Density-matrix conditions for a seven-site cluster with 13 bonds in the Hubbard model

The seven sites have one orbital each, and the 13 bonds are 1–2–3–4–5–6, 1–6, 1–7, 2–6, 2–7, 3–5, 3–6, 4–7 and 5–7. The Hamiltonian is H = −t Σ hᵢⱼ + U Σ nᵢ↑nᵢ↓, where hᵢⱼ = Σσ (c†ᵢσ cⱼσ + h.c.) hops along a bond. Here t = 1 and U = 4, so energies are in units of t.

We bound E₀, the lowest energy of this finite lattice model with five electrons and any spin, by minimizing ⟨H⟩ under conditions that every two-electron density matrix obeys. The dual solutions are verified in interval arithmetic.

Bounds are rounded outwards (lower ones down, upper ones up). Gaps, gains and their percentages come from the printed numbers.

The one-electron levels are −3.759, −1.247, −0.633, 0.445, 1.100, 1.802 and 2.293, so five free electrons leave an open shell, with one in the orbital at −0.633. The best determinant found gives E₀ ≤ −7.549 and a Lanczos vector of spin 1/2 over 735 determinants gives E₀ ≤ −8.356, a correlation energy of 0.807.

Averaged over spin rotations and the symmetry (1↔4, 2↔5, 3↔6), the one- and two-electron density matrices have 353 distinct entries, which fix ⟨H⟩ and are tied by ⟨Σnᵢ⟩ = 5 and ⟨c†c(Σnᵢ − 5)⟩ = 0. Condition D asks for ⟨A†A⟩ ≥ 0 for every combination A of products cc, which gives blocks of 28 singlet and 21 triplet pairs. Alone, it lets all 10 electron pairs take the ground state of two electrons with the one-body terms divided by 4. That energy is at least −1.6764 for a singlet and −1.2516 for a triplet, so E₀ ≥ 10×(−1.6764) = −16.7640. This puts 4.62 electrons in one orbital.

Q does the same for c†c†, and G for c†c less a constant, with 49 charge and 49 spin operators. T1 and T2 ask for ⟨A†A + AA†⟩ ≥ 0 with A made of ccc or of c†cc, in which three-electron terms cancel; T2 has 343 spin-½ and 147 spin-3/2 operators. Symmetry splits the blocks further.

conditions | largest block | seconds | E₀ ≥ | gap/correlation energy
DQ | 16 | 0.1 | −9.332 | 121%
DG | 25 | 0.3 | −8.611 | 32%
DQG | 25 | 0.3 | −8.574 | 27%
DQG + T1 | 56 | 0.6 | −8.515 | 20%
DQG + T2 terms within a bond | 43 | 0.4 | −8.573 | 27%
DQG + T2 terms on any two sites | 67 | 0.4 | −8.563 | 26%
DQG + T1 + T2 | 172 | 4.6 | −8.420 | 7.9%
DQG at Sᶻ = ½, without the spin average | 49 | 1.7 | −8.470 | 14%

The optima found violate the missing conditions by these lowest eigenvalues, for A with a unit vector of coefficients over distinct products of spin orbitals.

optimum | Q (singlet, triplet) | G (charge, spin) | T1 (spin ½, 3/2) | T2 (spin ½, 3/2)
D | −1.4, −1.4 | −0.76, −6.9 | −1.4, −1.4 | −6.9, −6.9
DQ | imposed | −0.11, −0.18 | −0.070, −0.042 | −0.20, −0.21
DG | −0.072, ≥ 0 | imposed | −0.078, −0.0052 | −0.10, −0.018
DQG | imposed | imposed | −0.023, −0.0039 | −0.035, −0.017
DQG + T1 | imposed | imposed | imposed | −0.013, −0.013

A most violated T2 operator at the DQG optimum has 0.1%, 47.1% and 52.8% of its weight on one, two and three sites. Of the 0.154 that T1 and T2 gain together, T1 alone brings 38% and T2 within bonds 1%. Taking one block out of DQG lowers its unrounded bound by 0.455 for D's singlets, 0.257 for G's spin block, 0.049 for G's charge block, 0.038 for Q's singlets and 0.019 for D's triplets, and by under 0.001 for Q's triplets. Some of the uncertified optimal moments compare with the symmetry-averaged trial state's as follows.

moment | DQ | DQG | all five | trial state
⟨n₁⟩ | 0.748 | 0.740 | 0.738 | 0.738
⟨n₂⟩ | 0.702 | 0.701 | 0.707 | 0.711
⟨n₃⟩ | 0.686 | 0.682 | 0.674 | 0.669
⟨n₇⟩ | 0.728 | 0.754 | 0.763 | 0.764
⟨n₁↑n₁↓⟩ | 0.027 | 0.050 | 0.056 | 0.060
⟨n₂↑n₂↓⟩ | 0.022 | 0.045 | 0.052 | 0.056
⟨n₃↑n₃↓⟩ | 0.012 | 0.035 | 0.044 | 0.049
⟨n₇↑n₇↓⟩ | 0.010 | 0.030 | 0.039 | 0.044
⟨h₁₂⟩ | 1.234 | 1.169 | 1.189 | 1.211
⟨h₁₆⟩ | 0.797 | 0.730 | 0.741 | 0.763
⟨h₁₇⟩ | 0.684 | 0.700 | 0.693 | 0.684
⟨h₂₃⟩ | 0.254 | 0.326 | 0.326 | 0.305
⟨h₂₆⟩ | 1.024 | 0.974 | 0.987 | 1.000
⟨S₁·S₂⟩ | −0.377 | −0.249 | −0.253 | −0.260
⟨S₁·S₆⟩ | −0.140 | −0.072 | −0.064 | −0.063
⟨S₁·S₇⟩ | −0.103 | −0.066 | −0.059 | −0.049
⟨S₂·S₃⟩ | −0.017 | −0.033 | −0.023 | −0.020
natural occupation 2 | 1.907 | 1.782 | 1.796 | 1.835
natural occupation 3 | 0.890 | 0.982 | 0.995 | 0.994
natural occupation 4 | 0.093 | 0.128 | 0.114 | 0.102

As U varies, the first three rungs give these lower bounds.

U | best determinant | trial spin | E₀ ≤ | DQ | DG | DQG | last gap/correlation energy
−4 | −14.221 | 1/2 | −15.132 | −41.931 | −16.115 | −16.102 | 106%
1 | −9.826 | 1/2 | −9.892 | −10.052 | −9.917 | −9.913 | 32%
2 | −9.024 | 1/2 | −9.273 | −9.711 | −9.357 | −9.343 | 28%
4 | −7.549 | 1/2 | −8.356 | −9.332 | −8.611 | −8.574 | 27%
8 | −5.839 | 1/2 | −7.303 | −8.998 | −7.898 | −7.843 | 37%
16 | −4.580 | 1/2 | −6.419 | −8.763 | −7.402 | −7.341 | 50%